Ground-state phase diagram of the hard-core lattice gas on the triangular lattice

The infinite triangular lattice consists of the integer points (x, y), with metric R² = x² + xy + y². Each site has an occupation n = 0 or 1, and H = Σ V nᵢnⱼ − Σ μ nᵢ, counting each pair once, with couplings labelled by symmetry class. No two particles may form a pair of class 1, 2 or 3.

class | R² | example | pairs per site
1 | 1 | (0,0) to (1,0) | 3
2 | 3 | (0,0) to (1,1) | 3
3 | 4 | (0,0) to (2,0) | 3
4 | 7 | (0,0) to (2,1) | 6
5 | 9 | (0,0) to (3,0) | 3
7 | 13 | (0,0) to (3,1) | 6

Bound the ground-state energy per site, E₀, for all real V₄, V₅, V₇ and μ.

With spatial averages θ = ⟨n⟩ and P = ⟨nᵢnⱼ⟩, the energy per site is E = −μθ + 6V₄P₄ + 3V₅P₅ + 6V₇P₇. An inequality that holds in every state of a small cluster can be averaged over all the cluster's symmetry images. That makes it a linear constraint on these moments in any configuration, periodic or not. Below, a, b, c, … are the values on a cluster's sites, in order, and brackets give the classes of their pairs.

On the 6-site cluster a (2,−1), b (0,0), c (1,0), d (2,0), e (0,1), f (1,3) [ab, ac, ad, ae, bc, bd, be, cd, ce, de excluded; df, ef in class 4; cf in 5; af, bf in 7], L₁ = ⟨f(1−a)(1−b)(1−c)(1−d)(1−e)⟩ = θ − 2P₄ − P₅ − 2P₇ ≥ 0.
On the 12-site cluster a (0,−1), b (1,−1), c (2,−1), d (−1,0), e (0,0), f (1,0), g (2,0), k (−1,1), l (0,1), m (1,1), o (−1,2), p (0,2) [51 pairs excluded; ag, am, ao, bo, bp, cd, ck, cp, dm, dp, gk, go in 4; ap, co, dg in 5], the integer N = a+b+c+d+e+f+g+k+l+m+o+p has ⟨N⟩ = 12θ and ⟨N²⟩ = 12θ + 24P₄ + 6P₅, so (N−1)(N−2) ≥ 0 gives L₂ = 1 − 12θ + 12P₄ + 3P₅ ≥ 0.
On a (0,−1), b (1,−1), c (2,−1), d (−1,0), e (0,0), f (1,0), g (2,0), k (−1,1), l (0,1), m (1,1), o (2,1), p (−1,2), r (0,2), s (1,2), add these lines, whose means follow the arrows:
  −(b + c + e + f + g + k + l + m + p + r) → −10θ
  bp + br + ck + cr + gk + gp → 6P₄
  cp → P₅
  −(as + do) → −2P₇
Over 48 allowed states the least sum is −1, so L₃ = 1 − 10θ + 6P₄ + P₅ − 2P₇ ≥ 0.
On a (1,−1), b (2,−1), c (3,−1), d (0,0), e (1,0), f (2,0), g (3,0), k (−1,1), l (0,1), m (1,1), o (2,1), p (3,1), r (−1,2), s (0,2), t (1,2), u (2,2), v (−1,3), w (0,3), β (1,3), add:
  −(b + d + g + r + u + w) − 2(e + f + l + m + o + s + t) → −20θ
  bs + bt + do + dt + eu + ew + fr + fw + gl + gs + lu + or → 12P₄
  br + bu + dg + dw + gw + ru → 6P₅
  −(au + aw + bv + bβ + cr + cw + dp + dβ + gk + gv + ku + pr) → −12P₇
Over 153 allowed states the least sum is −2, so L₄ = 1 − 10θ + 6P₄ + 3P₅ − 6P₇ ≥ 0.
On the sites of L₄, add:
  −2(a + c + k + p + v + β) − 3(b + d + g + r + u + w) − 6(e + f + l + m + o + s + t) → −72θ
  3(bs + bt + do + dt + eu + ew + fr + fw + gl + gs + lu + or) + 2(ag + ao + ar + as + bk + bp + cd + cl + ct + cu + dv + ep + ev + fk + fβ + gβ + kt + kw + lβ + ov + ps + pw + rβ + uv) → 84P₄
  2(at + cs + eβ + fv + ko + lp) + br + bu + dg + dw + gw + ru → 18P₅
  −(au + aw + bv + bβ + cr + cw + dp + dβ + gk + gv + ku + pr) → −12P₇
Over 153 allowed states the least sum is −6, so L₅ = 1 − 12θ + 14P₄ + 3P₅ − 2P₇ ≥ 0.

These, with the obvious P₄ ≥ 0, P₅ ≥ 0 and P₇ ≥ 0, enclose a polytope with 8 vertices. As E is linear, its least value at a vertex bounds E₀ from below.

vertex | k with Lₖ = 0 | θ | P₄ | P₅ | P₇ | E
I | 1 | 0 | 0 | 0 | 0 | 0
II | 1, 3, 4 | 1/7 | 1/14 | 0 | 0 | (3V₄ − μ)/7
III | 2, 3, 4 | 1/8 | 1/24 | 0 | 0 | (2V₄ − μ)/8
IV | 1, 2, 3, 4, 5 | 1/9 | 1/54 | 1/27 | 1/54 | (V₄ + V₅ + V₇ − μ)/9
V | 1, 2, 3, 5 | 1/9 | 0 | 1/9 | 0 | (3V₅ − μ)/9
VI | 2, 4, 5 | 1/10 | 1/60 | 0 | 1/60 | (V₄ + V₇ − μ)/10
VII | 2, 5 | 1/12 | 0 | 0 | 0 | −μ/12
VIII | 1, 4, 5 | 1/13 | 0 | 0 | 1/26 | (3V₇ − μ)/13

Periodic structures realize these:
I: the empty lattice.
II: particles only where 2x − y ≡ 0 mod 7 (7-site √7×√7 cell).
III: particles only where 2x − y ≡ 0 mod 8 (8-site cell).
IV: particles only where 2x − y ≡ 0 mod 9 (9-site cell).
V: particles only at (0,0), with periods (3,0), (0,3) (9-site 3×3 cell).
VI: particles only where 2x − y ≡ 0 mod 10 (10-site cell).
VII: particles only at (0,0), with periods (2,2), (−2,4) (12-site 2√3×2√3 cell).
VIII: particles only where 3x − y ≡ 0 mod 13 (13-site √13×√13 cell).

As all 8 are realized, the bound is always exact. A realized vertex is a ground state wherever no adjacent vertex (in brackets) is lower, for example:
VI: 6V₄ ≥ 4V₇ + μ (III), V₄ + 10V₅ + V₇ ≥ μ (IV), μ ≥ 6V₄ + 6V₇ (VII), 17V₇ + 3μ ≥ 13V₄ (VIII).
VII: μ ≥ 0 (I), 6V₄ ≥ μ (III), 12V₅ ≥ μ (V), 6V₄ + 6V₇ ≥ μ (VI), 36V₇ + μ ≥ 0 (VIII).
VIII: μ ≥ 3V₇ (I), 13V₄ ≥ 7V₇ + 2μ (II), 13V₄ + 13V₅ ≥ 14V₇ + 4μ (IV), 39V₅ ≥ 27V₇ + 4μ (V), 13V₄ ≥ 17V₇ + 3μ (VI), 36V₇ + μ ≤ 0 (VII).

The last table starts from the box in which each moment has its own range, and admits the Lₖ by cluster size. It counts the region's vertices and those that a structure realizes. The searches whose results were kept took 0.4 s, with candidate clusters and inequalities already listed.

inequalities | vertices | realized | relative volume
none | 16 | 1 | 822000
up to 6 sites | 5 | 1 | 8560
up to 12 sites | 5 | 3 | 1.10
up to 14 sites | 7 | 5 | 1.05
up to 19 sites | 8 | 8 | 1.00